Proving the ground-state spin of a seven-site cluster with 17 bonds as the repulsion varies

The seven sites have one orbital each, and the 17 bonds are 1–2–3–4, 5–6, 1–3, 1–4, 1–5, 1–6, 1–7, 2–4, 2–5, 2–6, 2–7, 3–5, 3–6, 3–7 and 5–7. The Hamiltonian is H = −t Σ hᵢⱼ + U Σ nᵢ↑nᵢ↓, where hᵢⱼ = Σσ (c†ᵢσ cⱼσ + h.c.) hops along a bond. Here t = 1, so energies are in units of t.

E(S) is the finite model's lowest energy with eight electrons and total spin S. Which spin is lowest at each point of 6 ≤ U ≤ 24?

Lower bounds are rounded down, intervals where the spin is proved are rounded inwards, and those that contain a crossing outwards. Percentages come from the printed intervals.

The one-electron levels are −5.044, −0.423, 0, 1 (twice), 1.299 and 2.167, so eight free electrons leave an open shell, with two in the two orbitals at 1. Values on a grid prove nothing in between, but each E is a minimum of functions linear in U, and so is concave. It therefore lies above the chord through any two lower bounds, between their points, and below the straight line ⟨H(U)⟩ of any one trial state, whose slope is that state's number of doubly occupied sites. The lower bounds below come from verified Cholesky factorizations (the numbers of multiplets are 588 for S = 1, 140 for S = 2 and seven for S = 3; 1.0 s in all), and the lines from the lowest state at each point, rounded upwards.

U | E(1) ≥ | line above E(1) | E(2) ≥ | line above E(2) | E(3) ≥ | line above E(3) | other spins ≥
6 | 0.2378 | −6.9431 + 1.1969U | 0.4285 | −6.2516 + 1.1134U | 0.9564 | −5.0435 + 1.0001U | 0.7430
9 | 3.6641 | −6.2555 + 1.1022U | 3.6662 | −5.8295 + 1.0551U | 3.9564 | −5.0435 + 1.0001U | 4.2146
12 | 6.9027 | −5.8391 + 1.0619U | 6.7925 | −5.593 + 1.0322U | 6.9564 | −5.0435 + 1.0001U | 7.5070
21 | 16.2351 | −5.2271 + 1.0221U | 15.9613 | −5.2683 + 1.011U | 15.9564 | −5.0435 + 1.0001U | 16.9418
24 | 19.2933 | −5.1166 + 1.0171U | 18.9902 | −5.2122 + 1.0085U | 18.9564 | −5.0435 + 1.0001U | 20.0202

The lines above E(1) from U = 6 and 9 meet at U ≈ 7.2608, at a height of 1.7474. The nearest rival chord, under E(2), is at 1.7892 there and clears both ends too, so S = 1 on that whole interval. Between U = 9 and 12, the chord under E(2) minus the line −6.2555 + 1.1022U above E(1) goes from 0.0019 to −0.1784, which gives S = 1 from 9 up to 9.03. Between U = 12 and 9, the chord under E(1) minus the line −5.593 + 1.0322U above E(2) goes from 0.1093 to −0.0327, which gives S = 2 from 12 down to 9.691. Between U = 21 and 12, the chord under E(2) minus the line −5.0435 + 1.0001U above E(3) goes from 0.0027 to −0.1652, which gives S = 3 from 21 down to 20.86. The points were chosen one at a time, each near the middle of a long stretch that was still open. Using every interval's chords and the lines from its two ends, they decide this much:

point added | proved | share of the range left open
6 and 24 | S = 1 on (6, 7.14); S = 2 on (17.99, 19.83); S = 3 on (23, 24) | 78%
12 | S = 1 on (6, 7.39); S = 2 on (10.61, 19.83); S = 3 on (22.09, 24) | 30%
9 | S = 1 on (6, 9.03); S = 2 on (9.1, 19.83); S = 3 on (22.09, 24) | 13%
21 | S = 1 on (6, 9.03); S = 2 on (9.1, 20.42); S = 3 on (20.86, 24) | 2.8%

The triplet and the quintet cross somewhere in 9.03 ≤ U ≤ 9.10. At U = 9 their lines' slopes are 1.1022 and 1.0551, so raising U favours the quintet. The quintet and the septet cross somewhere in 20.42 ≤ U ≤ 20.86. At U = 21 their lines' slopes are 1.011 and 1.0001, so raising U favours the septet.